H₄³⁺ as a rectangle: a lower bound from the local energy of a combination of Slater functions

An electron moves around these fixed nuclei, with positions (x, y, z) in bohr:
  1: charge 1 at (2.52, 1.8, 0)
  2: charge 1 at (2.52, −1.8, 0)
  3: charge 1 at (−2.52, 1.8, 0)
  4: charge 1 at (−2.52, −1.8, 0)
E is the ground-state energy. In atomic units, without the constant repulsion between the nuclei, H = −∇²/2 + V, where V is the sum over the nuclei of −(charge)/(distance from the nucleus). Write Δ for ∇².
A variational calculation with many Gaussians gives E ≈ −1.2328 (computed). The task is to prove a lower bound without a basis set.

Terms that are alike share a coefficient, and are written as sums:
  Σ is over all the nuclei
  Σ_K is over the pairs (1, 2) and (3, 4), 3.6 apart
  Σ_L is over the pairs (1, 3) and (2, 4), 5.0 apart
  Σ_M is over the pairs (1, 4) and (2, 3), 6.2 apart
Inside a sum, a is the electron's distance from the first nucleus and b from the second. So |∇a| = 1 and Δa = 2/a, and c = ∇a·∇b is the cosine of the angle between the directions to the two nuclei. Also r² = x² + y² + z².

For a positive function P, which may have cusps but no kink across a surface, the local energy of φ = P is
  W = Hφ/φ = V − ΔP/(2P).
For any state ψ, integration by parts gives ⟨ψ|H − W|ψ⟩ = ∫|∇ψ − ψ∇φ/φ|²/2 ≥ 0, so E ≥ inf W (Barta's inequality). If P is a linear combination of fixed functions, W ≥ a given bound is one linear constraint on the coefficients for each point, so the best bound comes from linear programs, and needs no integrals. Only a few constraints are active. Adding a multiple of f to P changes W at the rate ((V − W)f − Δf/2)/P. The sum of these rates, weighted by the active constraints' Lagrange multipliers, is the rate at which the best bound starts to change, so it gives the coefficient's sign. The exception is an f that outgrows P far away, as a negative coefficient would then make P negative. Limits are for ε → 0⁺. Where W diverges, the constraint is that its leading coefficient is not negative, and the rates are those of that coefficient. The rates use the printed coefficients. Multipliers and optimized values are only computed. The multipliers add up to 1, apart from those where W diverges, and negligible ones are left out. “Proved” means that P > 0 and W ≥ the bound were verified for all configurations by interval arithmetic on boxes, with 1/r as a coordinate far away, and with each pole bounded through its coefficient. Proved bounds are rounded down, and the gaps and their percentages come from the bounds and E as printed.

Far away, W tends to −k²/2 if P falls off as exp(−kr), so the bound can only approach E if k ≤ √(−2E) ≈ 1.57. Start with equal orbitals on all the nuclei, P = Σ(exp(−1.3a)). At a nucleus, W has a pole with coefficient 1.3/P minus the charge. For one nucleus of each kind:
  nucleus 1: P ≈ 1.011, coefficient 0.286
No pole is negative, and E ≥ −1.72 is proved, which leaves a gap of 0.49 to the computed E. W is lowest at (0, 0, 0), 3.1 from nuclei 1, 2, 3 and 4, which is constraint (1).

Each new term comes from a scan of simple ones, with exponents and constants sized from the variational calculation. Every candidate in turn is added, with all the coefficients roughly optimized, and is set aside if that fails or makes them very large. One of the rest is picked by how close its bound comes to the computed E, with a penalty for a long formula. The other candidates shown are sampled afterwards, favouring those that gain, but leaving out any that beat it or nearly tie. Pairs of the candidates shown are tried too, though some may be skipped. A pair is kept only if it looks clearly better than those tried that include the term picked and have no tiny coefficient. The search also tries dropping a term that it added earlier. These tries are reported only when they are adopted.

Round 1. About 70 candidates are tried for a term βf, including these:
  f = Σ_L(exp(−1.3a − 0.65b) + exp(−0.65a − 1.3b)), Δf = Σ_L((−2.6/a − 1.3/b + 0.4225(5 + 4c)) exp(−1.3a − 0.65b) + (−1.3/a − 2.6/b + 0.4225(5 + 4c)) exp(−0.65a − 1.3b)).
  f = z² exp(−1.3√(5 + r²))/(5 + r²), Δf = (2/(5 + r²) − 9.1z²/((5 + r²)√(5 + r²)) − 14z²/(5 + r²)² + 1.69r²z²/(5 + r²)² + 6.5r²z²/((5 + r²)²√(5 + r²)) + 8r²z²/(5 + r²)³) exp(−1.3√(5 + r²)).
  f = Σ(a² exp(−1.3a)), Δf = Σ((6 − 7.8a + 1.69a²) exp(−1.3a)). It outgrows P far away, so β ≥ 0.
  f = Σ_K((a + b) exp(−0.65a − 0.65b)), Δf = Σ_K((2/a − 1.3(a + b)/a + 2/b − 1.3(a + b)/b − 2.6(1 + c) + 0.845(1 + c)(a + b)) exp(−0.65a − 0.65b)). It outgrows P far away, so β ≥ 0.
  f = Σ_M(exp(−0.65a − 0.65b)), Δf = Σ_M((−1.3/a − 1.3/b + 0.845(1 + c)) exp(−0.65a − 0.65b)).
  f = Σ_K(exp(−0.65a − 0.65b)/(a + b)), Δf = Σ_K((−1.3/(a(a + b)) − 1.3/(b(a + b)) + 0.845(1 + c)/(a + b) − 2/(a(a + b)²) − 2/(b(a + b)²) + 2.6(1 + c)/(a + b)² + 4(1 + c)/(a + b)³) exp(−0.65a − 0.65b)).
With all the coefficients optimized again:
  f | rate at (1) | best β | bound
  Σ_L(exp(−1.3a − 0.65b) + exp(−0.65a − 1.3b)) | 0.036 | 2.2 | −1.66
  z² exp(−1.3√(5 + r²))/(5 + r²) | −0.15 | −0.086 | −1.70
  Σ(a² exp(−1.3a)) | 5.1 | 0.15 | −1.47
  Σ_K((a + b) exp(−0.65a − 0.65b)) | 1.4 | 1.2 | −1.39
  Σ_M(exp(−0.65a − 0.65b)) | 0.42 | 28 | −1.43
  Σ_K(exp(−0.65a − 0.65b)/(a + b)) | 0.0034 | 14 | −1.69
Keep Σ_K((a + b) exp(−0.65a − 0.65b)), so that P = Σ(exp(−1.3a)) + β Σ_K((a + b) exp(−0.65a − 0.65b)).
With β = 1.18, E ≥ −1.394 is proved, which leaves a gap of 0.16.
At the optimum, the active constraints are:
  (1) (0, 1.8, 0), 2.5 from nuclei 1 and 3: multiplier 0.86
  (2) (2.42, 1.46, 0), 0.35 from nucleus 1: multiplier 0.14

Round 2. About 70 candidates are tried for a term γf, including these:
  f = Σ_M(exp(−0.26a − 1.04b) + exp(−1.04a − 0.26b)), Δf = Σ_M((−0.52/a − 2.08/b + 0.0676(17 + 8c)) exp(−0.26a − 1.04b) + (−2.08/a − 0.52/b + 0.0676(17 + 8c)) exp(−1.04a − 0.26b)).
  f = Σ_L(exp(−a − b)), Δf = Σ_L((−2/a − 2/b + 2 + 2c) exp(−a − b)).
  f = Σ_M(ab exp(−a − b)), Δf = Σ_M((2a/b + 2b/a − 4a − 4b + 2c + 2ab − 2ac − 2bc + 2abc) exp(−a − b)).
  f = Σ_K(b² exp(−1.3a) + a² exp(−1.3b)), Δf = Σ_K((6 − 2.6b²/a + 1.69b² − 5.2bc) exp(−1.3a) + (6 − 2.6a²/b + 1.69a² − 5.2ac) exp(−1.3b)). It outgrows P far away, so γ ≥ 0.
With all the coefficients optimized again:
  f | rates at (1), (2) | weighted sum | best γ | bound
  Σ_M(exp(−0.26a − 1.04b) + exp(−1.04a − 0.26b)) | 0.037, 0.042 | 0.038 | 5.2 | −1.307
  Σ_L(exp(−a − b)) | 0.023, 0.00031 | 0.020 | 7.3 | −1.364
  Σ_M(ab exp(−a − b)) | 0.038, −0.032 | 0.028 | 1.6 | −1.363
  Σ_K(b² exp(−1.3a) + a² exp(−1.3b)) | −0.049, −2.2 | −0.35 | no gain (meaning under about 1% of what is left to gain)
Keep Σ_M(exp(−0.26a − 1.04b) + exp(−1.04a − 0.26b)), so that P = Σ(exp(−1.3a)) + β Σ_K((a + b) exp(−0.65a − 0.65b)) + γ Σ_M(exp(−0.26a − 1.04b) + exp(−1.04a − 0.26b)).
With γ = 5.2 and β = 1.07, E ≥ −1.308 is proved, which leaves a gap of 0.075.
At the optimum, the active constraints are:
  (1) (2.5, 0, 0), 1.8 from nuclei 1 and 2: multiplier 0.44
  (2) (0, 2.3, 0), 2.6 from nuclei 1 and 3: multiplier 0.36
  (3) (2.9, 1.7, 0), 0.39 from nucleus 1: multiplier 0.2

Round 3. About 70 candidates are tried for a term δf, including these:
  f = Σ_K(exp(−a − b)), Δf = Σ_K((−2/a − 2/b + 2 + 2c) exp(−a − b)).
  f = Σ_M(b² exp(−1.3a) + a² exp(−1.3b)), Δf = Σ_M((6 − 2.6b²/a + 1.69b² − 5.2bc) exp(−1.3a) + (6 − 2.6a²/b + 1.69a² − 5.2ac) exp(−1.3b)). It outgrows P far away, so δ ≥ 0.
  f = Σ_M((a² − b²) exp(−2a) + (b² − a²) exp(−2b)), Δf = Σ_M((−12a + 4b²/a + 4a² − 4b² + 8bc) exp(−2a) + (4a²/b − 12b − 4a² + 8ac + 4b²) exp(−2b)).
  f = Σ_L((a² − b²) exp(−2a) + (b² − a²) exp(−2b)), Δf = Σ_L((−12a + 4b²/a + 4a² − 4b² + 8bc) exp(−2a) + (4a²/b − 12b − 4a² + 8ac + 4b²) exp(−2b)).
With all the coefficients optimized again:
  f | rates at (1), (2), (3) | weighted sum | best δ | bound
  Σ_K(exp(−a − b)) | 0.025, −0.0027, 0.0014 | 0.010 | 3.1 | −1.293
  Σ_M(b² exp(−1.3a) + a² exp(−1.3b)) | −3.17, −2.07, 11.8 | 0.22 | no gain
  Σ_M((a² − b²) exp(−2a) + (b² − a²) exp(−2b)) | 2.3, 0.93, −19 | −2.5 | −0.00087 | −1.306
  Σ_L((a² − b²) exp(−2a) + (b² − a²) exp(−2b)) | 1.5, 0.52, −15 | −2.2 | −0.0080 | −1.303
Keep Σ_K(exp(−a − b)), so that P = Σ(exp(−1.3a)) + β Σ_K((a + b) exp(−0.65a − 0.65b)) + γ Σ_M(exp(−0.26a − 1.04b) + exp(−1.04a − 0.26b)) + δ Σ_K(exp(−a − b)).
With δ = 3, γ = 9 and β = 0.52, E ≥ −1.295 is proved, which leaves a gap of 0.062.
At the optimum, the active constraints are:
  (1) (0, 2.4, 0), 2.6 from nuclei 1 and 3: multiplier 0.56
  (2) (3.2, 2, 0), 0.71 from nucleus 1: multiplier 0.32
  (3) (2.9, 0, 0), 1.8 from nuclei 1 and 2: multiplier 0.12

Round 4. So far k = 1.3. Try other values in P = Σ(exp(−ka)) + β Σ_K((a + b) exp(−0.5ka − 0.5kb)) + γ Σ_M(exp(−0.8ka − 0.2kb) + exp(−0.2ka − 0.8kb)) + δ Σ_K(exp(−a − b)), optimizing the coefficients for each:
  k = 1.1: −1.345
  k = 1.2: −1.279
  k = 1.3: −1.293
  k = 1.4: set aside (meaning that the optimization failed, or made a coefficient far larger)
  k = 1.5: set aside
Keep k = 1.2, so that P = Σ(exp(−1.2a)) + β Σ_K((a + b) exp(−0.6a − 0.6b)) + γ Σ_M(exp(−0.96a − 0.24b) + exp(−0.24a − 0.96b)) + δ Σ_K(exp(−a − b)).
With δ = 5, γ = 5.2 and β = 0.06, E ≥ −1.281 is proved, which leaves a gap of 0.048.
At the optimum, the active constraints are:
  (1) (1.85, 0, 0.98), 2.2 from nuclei 1 and 2: multiplier 0.51
  (2) (0, 1.8, 0), 2.5 from nuclei 1 and 3: multiplier 0.26
  (3) (2.9, 2, 0), 0.43 from nucleus 1: multiplier 0.23

Round 5. About 70 candidates are tried for a term ηf, including these:
  f = Σ_L(exp(−0.6a − 0.6b)/(a + b)), Δf = Σ_L((−1.2/(a(a + b)) − 1.2/(b(a + b)) + 0.72(1 + c)/(a + b) − 2/(a(a + b)²) − 2/(b(a + b)²) + 2.4(1 + c)/(a + b)² + 4(1 + c)/(a + b)³) exp(−0.6a − 0.6b)).
  f = r² exp(−1.2√(2 + r²)), Δf = (6 + 1.44r⁴/(2 + r²) + 1.2r⁴/((2 + r²)√(2 + r²)) − 8.4r²/√(2 + r²)) exp(−1.2√(2 + r²)). It outgrows P far away, so η ≥ 0.
  f = Σ_M(ab exp(−0.6a − 0.6b)), Δf = Σ_M((2a/b + 2b/a − 1.2a(2 + c) − 1.2b(2 + c) + 2c + 0.72ab(1 + c)) exp(−0.6a − 0.6b)). It outgrows P far away, so η ≥ 0.
  f = Σ_M(exp(−0.6a − 0.6b)), Δf = Σ_M((−1.2/a − 1.2/b + 0.72(1 + c)) exp(−0.6a − 0.6b)).
With all the coefficients optimized again:
  f | rates at (1), (2), (3) | weighted sum | best η | bound
  Σ_L(exp(−0.6a − 0.6b)/(a + b)) | −0.0013, 0.012, −0.0034 | 0.0017 | no gain
  r² exp(−1.2√(2 + r²)) | 0.076, 0.13, −0.14 | 0.040 | no gain
  Σ_M(ab exp(−0.6a − 0.6b)) | 0.067, 0.17, −0.19 | 0.035 | 0.19 | −1.279
  Σ_M(exp(−0.6a − 0.6b)) | 0.0068, 0.015, −0.014 | 0.0041 | 3.5 | −1.264
Keep Σ_M(exp(−0.6a − 0.6b)), so that P = Σ(exp(−1.2a)) + β Σ_K((a + b) exp(−0.6a − 0.6b)) + γ Σ_M(exp(−0.96a − 0.24b) + exp(−0.24a − 0.96b)) + δ Σ_K(exp(−a − b)) + η Σ_M(exp(−0.6a − 0.6b)).
With η = 3.5, δ = 4, γ = 2 and β = 0.15, E ≥ −1.265 is proved, which leaves a gap of 0.032.
At the optimum, the active constraints are:
  (1) (1.2, 1.9, 0), 1.3 from nucleus 1: multiplier 0.36
  (2) (2.3, 0.1, 1.1), 2.0 from nucleus 1: multiplier 0.34
  (3) (2.96, 1.96, 0), 0.47 from nucleus 1: multiplier 0.22
  (4) (2.3, 0.4, 1.1), 1.8 from nucleus 1: multiplier 0.08

Round 6. About 60 candidates are tried for a term ζf, including these:
  f = Σ_K(exp(−2a − 2b)), Δf = Σ_K((−4/a − 4/b + 8 + 8c) exp(−2a − 2b)).
  f = Σ_L(ab exp(−0.6a − 0.6b)), Δf = Σ_L((2a/b + 2b/a − 1.2a(2 + c) − 1.2b(2 + c) + 2c + 0.72ab(1 + c)) exp(−0.6a − 0.6b)). It outgrows P far away, so ζ ≥ 0.
  f = Σ_K(b² exp(−1.2a) + a² exp(−1.2b)), Δf = Σ_K((6 − 2.4b²/a + 1.44b² − 4.8bc) exp(−1.2a) + (6 − 2.4a²/b + 1.44a² − 4.8ac) exp(−1.2b)). It outgrows P far away, so ζ ≥ 0.
  f = r² exp(−1.2√(2 + r²)). It outgrows P far away, so ζ ≥ 0.
  f = Σ_L((a² − b²) exp(−2a) + (b² − a²) exp(−2b)).
  f = r² exp(−1.2√(5 + r²)), Δf = (6 + 1.44r⁴/(5 + r²) + 1.2r⁴/((5 + r²)√(5 + r²)) − 8.4r²/√(5 + r²)) exp(−1.2√(5 + r²)). It outgrows P far away, so ζ ≥ 0.
With all the coefficients optimized again:
  f | rates at (1), (2), (3), (4) | weighted sum | best ζ | bound
  Σ_K(exp(−2a − 2b)) | −0.00017, −0.00017, −0.00048, −0.00019 | −0.00024 | −28 | −1.259
  Σ_L(ab exp(−0.6a − 0.6b)) | −0.039, 0.051, −0.28, 0.040 | −0.055 | no gain
  Σ_K(b² exp(−1.2a) + a² exp(−1.2b)) | −0.0819, −1.94, 3.39, −1.99 | −0.10 | no gain
  r² exp(−1.2√(2 + r²)) | 0.036, 0.080, −0.17, 0.069 | 0.0083 | 0.050 | −1.263
  Σ_L((a² − b²) exp(−2a) + (b² − a²) exp(−2b)) | 3.4, 1.6, −16, 1.7 | −1.6 | −0.0016 | −1.262
  r² exp(−1.2√(5 + r²)) | 0.0127, 0.0450, −0.105, 0.0398 | −0.000044 | no gain
Keep Σ_K(exp(−2a − 2b)), so that P = Σ(exp(−1.2a)) + β Σ_K((a + b) exp(−0.6a − 0.6b)) + γ Σ_M(exp(−0.96a − 0.24b) + exp(−0.24a − 0.96b)) + δ Σ_K(exp(−a − b)) + η Σ_M(exp(−0.6a − 0.6b)) + ζ Σ_K(exp(−2a − 2b)).
With ζ = −30, η = 4, δ = 5.3, γ = 2.24 and β = 0.09, E ≥ −1.26 is proved, which leaves a gap of 0.027.

In all, P = Σ(exp(−1.2a)) + 0.09 Σ_K((a + b) exp(−0.6a − 0.6b)) + 2.24 Σ_M(exp(−0.96a − 0.24b) + exp(−0.24a − 0.96b)) + 5.3 Σ_K(exp(−a − b)) + 4 Σ_M(exp(−0.6a − 0.6b)) − 30 Σ_K(exp(−2a − 2b))
gives E ≥ −1.26. The gap is 2.2% of the binding energy, −E.